Quantum bond vibrations in an acyclic C₁₂H₁₄⁺ skeleton

In a Su–Schrieffer–Heeger model without Coulomb terms, 11 π electrons in all, each of spin ½, move on 12 carbon atoms, bonded along 1–2–3–4–5–6–7–8–9, 3–12, 6–10–11. The one-electron matrix h has −t on each of the 11 bonds, and each t is the coordinate of its own untruncated oscillator, with the potential (t − 1)²/κ and the quantum ω. In units of an unstrained bond's hopping, κ = 0.8 and ω = 0.1. Enclose the ground energy E, counted from the free oscillators' zero-point energy.

Bounds are rounded outwards (lower ones down, upper ones up), and both terms of a bond's energy are rounded so as to lower it. The tables' gaps come from the printed numbers.

At t = 1, det(x + h) = (x − 1)(x + 1)(x¹⁰ − 10x⁸ + 33x⁶ − 40x⁴ + 14x² − 1). The occupied Hückel levels are −2.106, −1.832, −1.304, −1.000, −0.643, −0.309, the last singly, which give −14.079. A Lewis structure that doubles 1–2, 3–12, 4–5, 6–7, 8–9, at t = 1.8, gives E ≤ −5·2.8 = −14.

At any geometry the electrons' energy is at least −tr|X| − μ, with X = h − μ, and tr|X| ≤ tr(A + XA⁻¹X)/2 for every matrix A > 0. That is quadratic in the t's, so H lies above a set of softened harmonic oscillators. For μ = 0 and a diagonal A, each atom adds −A/2. A bond gains −ct², with c the mean of 1/A on its two atoms, and its ground energy is −c/(1 − κc) + (ω/2)(√(1 − κc) − 1).
A = 2.2, as in McClelland's bound, gives E ≥ −12·1.1 − 11(0.7143 + 0.0102) = −21.1695. Better, take A = 1.7 on the four atoms with one bond, 2.2 on the six atoms with two bonds and 2.7 on the two atoms with three bonds:
three bonds of type 1–2: c = 195/374, 1 − κc = 109/187, energy −0.8945 − 0.0119
one bond of type 1–3: c = 220/459, 1 − κc = 283/459, energy −0.7774 − 0.0108
two bonds of type 2–2: c = 5/11, 1 − κc = 7/11, energy −0.7143 − 0.0102
five bonds of type 2–3: c = 245/594, 1 − κc = 199/297, energy −0.6156 − 0.0091
So E ≥ −(4·1.7 + 6·2.2 + 2·2.7)/2 − 3·0.9064 − 1·0.7882 − 2·0.7245 − 5·0.6247 = −20.7799.

From above, relaxing the bonds to t = 1 + κp, with p the bond order, moves the levels to −3.07, −2.69, −2.04, −1.69, −1.18, −0.57, at an elastic cost of 3.934. From the unrounded levels, that determinant gives E ≤ −17.965, and mixing in states with one phonon and one electron–hole pair gives E ≤ −18.004 (20 ms). The tables give upper minus lower bound relative to the upper bound's gain over Hückel, here 3.925. The choice A = |X|, with μ at the Fermi level, makes the inequality exact at one geometry, but here μ lies on the half-filled level, so |X| is singular. The first two rows are worked above, and the last bound is a separate certificate with a full matrix A.
A | E ≥ | gap
a number | −21.1695 | 81%
by number of bonds | −20.7799 | 71%
optimized (40 ms) | −18.359 | 9.0%

The optimized A leaves frequencies of 0.21, 0.32, 0.40, 0.49, 0.56, 0.61, 0.70, 0.75, 0.77, 0.80, 0.81 times ω. Against the determinant it loses 0.394, 41% of that in the potential's minimum and 59% in zero-point energy, while the phonon admixture gains 0.039. Uncertified:
bonds | relaxed t | mean t in the lower bound
1–2 | 1.75 | 1.74
2–3 | 1.26 | 1.27
3–4 | 1.36 | 1.35
3–12 | 1.64 | 1.63
4–5 | 1.58 | 1.58
5–6 | 1.42 | 1.41
6–7 | 1.48 | 1.48
6–10 | 1.32 | 1.31
7–8 | 1.43 | 1.42
8–9 | 1.65 | 1.65
10–11 | 1.72 | 1.71

one change | range of relaxed t | E ≥, optimized A | E ≤ | gap
ω = 0.03 | as above | −18.189 | −17.977 | 5.4%
ω = 0.3 | as above | −18.770 | −18.070 | 18%
ω = 0.5 | as above | −19.128 | −18.125 | 25%
ω = 1 | as above | −19.925 | −18.235 | 41%
κ = 0.1 | 1.04 to 1.09 | −14.650 | −14.565 | 17%
κ = 0.2 | 1.08 to 1.18 | −15.184 | −15.053 | 13%
κ = 0.3 | 1.11 to 1.28 | −15.714 | −15.542 | 12%
κ = 1.2 | 1.35 to 2.14 | −20.498 | −19.991 | 8.6%
κ = 1.5 | 1.41 to 2.44 | −22.125 | −21.491 | 8.6%